Two-mode Dicke model of 2 + 5 qubits with a diamagnetic term

Qubits with Pauli matrices X, Y, Z form groups of N = 2 and 5, and Σₛ sums over group s. They couple to two untruncated modes through q = a + a†, q′ = b + b† and yₛ = ΣₛXᵢ/√Nₛ. In units of a's quantum,
H = a†a + b†b + 0.125Σ₁Zᵢ + 0.75Σ₂Zᵢ + 0.25q² + 0.3qy₁ + 0.6qy₂ + 0.6q′y₂.
Enclose the ground energy E over all spin sectors, and ⟨q²⟩.

Bounds are rounded outwards (lower ones down, upper ones up), and product states' energies are rounded up. Gaps come from the printed numbers.

With |A|² = A†A, a†a = |a − a†|²/4 + q²/4 − 1/2, so the commuting coordinates x = (q, q′, y₁, y₂) have the potential xᵀKx/4, with K = [2, 0, 0.6, 1.2; 0, 1, 0, 1.2; 0.6, 0, 0, 0; 1.2, 1.2, 0, 0]. The qubits' splittings are Δ = 0.25, 1.5. If each group were an oscillator (Holstein–Primakoff), the squared frequencies would be the eigenvalues of diag(1, 1, 0.25, 1.5)(K + diag(0, 0, 0.25, 1.5)), so z⁴ − 5.3125z³ + 4.668125z² + 1.995625z − 0.13185 = 0 and z ≈ −0.355, 0.0586, 1.57, 4.04. A negative root means that ⟨X⟩ = 0 is unstable at large N, so there is no estimate. A product state with ⟨X⟩ = 0.926, 0.786, and each mode in its best Gaussian state, gives E ≤ −4.365. Ritz's method on 8928 permutation-symmetric states about ⟨X⟩ = 0 gives E ≤ −4.475, a gain of C ≈ 0.110.

From below, subtract |A|²/4 for one operator A on each mode and each qubit, as if the ground state were a Gaussian in x.
For a: A = (a − a†) + 1.34q − 0.09q′ + 0.51y₁ + 0.59y₂. Its commutator leaves (1.34 − 1)/2 = 0.17.
For b: A = (b − b†) − 0.09q + 0.85q′ + 0.22y₁ + 0.74y₂. Its commutator leaves (0.85 − 1)/2 = −0.075.
For a qubit of group 1: A = −icY + 0.81(X − y₁/√2) + (0.12q + 0.05q′ + 0.46y₁ − 0.12y₂)/√2. Its own X has the weight 0.81 + (0.46 − 0.81)/2 = 0.635, so c = 0.25/0.635 ≈ 0.39370 makes the commutator supply 0.125Z. In the sum over the group, Σ(X − y/√N)² = N − y² and its cross terms cancel, so the group costs 2(c² + 0.81²)/4 ≤ 0.406.
For a qubit of group 2: A = −icY + 1.57(X − y₂/√5) + (0.39q + 0.5q′ − 0.33y₁ + 1.23y₂)/√5. Its own X has the weight 1.57 + (1.23 − 1.57)/5 = 1.502, so c = 1.5/1.502 ≈ 0.99867, and the cost is 5(c² + 1.57²)/4 ≤ 4.328.
Let W's rows be the linear forms in x that end each A. What is left of K is
K + diag(0, 0, 0.81², 1.57²) − WᵀW = [0.0298, −0.0039, 0.0099, 0.0107; −0.0039, 0.0169, 0.0009, 0.0151; 0.0099, 0.0009, 0.0271, −0.0026; 0.0107, 0.0151, −0.0026, 0.0419].
That is positive semidefinite, with the nonzero pivots 0.030, 0.016, 0.024, 0.018, so E ≥ 0.17 − 0.075 − 0.406 − 4.328 = −4.639.

With more digits, and with parts of W left out:
restriction | lower bound | gap/C | time
no x in the modes' A (adiabatic) | −5.573 | 10 | 10 ms
W diagonal | −6.026 | 14 | 10 ms
no q or q′ in the qubits' A | −4.798 | 2.9 | 10 ms
no y in the modes' A | −4.967 | 4.5 | 10 ms
no restriction | −4.609 | 1.2 | 10 ms

Re-optimized squares give H + 0.05q² ≥ −4.49 and H − 0.05q² ≥ −4.754. Subtracting E ≤ −4.475 and dividing shows −0.3 ≤ ⟨q²⟩ ≤ 5.58 in the ground state, where a's vacuum has 1. The lower end is trivial.

With one thing changed, and C taken afresh in each row:
change | product state's ⟨X⟩ | its energy | oscillator estimate | E | gap/C
mode–qubit couplings × 0.25 | 0, 0 | −3.792893 | −3.810267 | [−3.810205, −3.810182] | 0.0013
× 0.5 | 0, 0 | −3.79289 | −3.87058 | [−3.86904, −3.86845] | 0.0078
× 0.75 | 0, 0 | −3.792 | −4.070 | [−4.014, −4.002] | 0.057
× 1.5 | 0.988, 0.96 | −7.892 | unstable | [−8.043, −7.912] | 6.6
× 2 | 0.996, 0.988 | −13.5344 | unstable | [−13.6311, −13.5409] | 14
each N × 4 | 0.926, 0.786 | −18.081 | unstable | [−18.313, −18.163] | 1.8
each N × 20 | 0.926, 0.786 | −91.237 | unstable | [−91.465, −91.316] | 1.9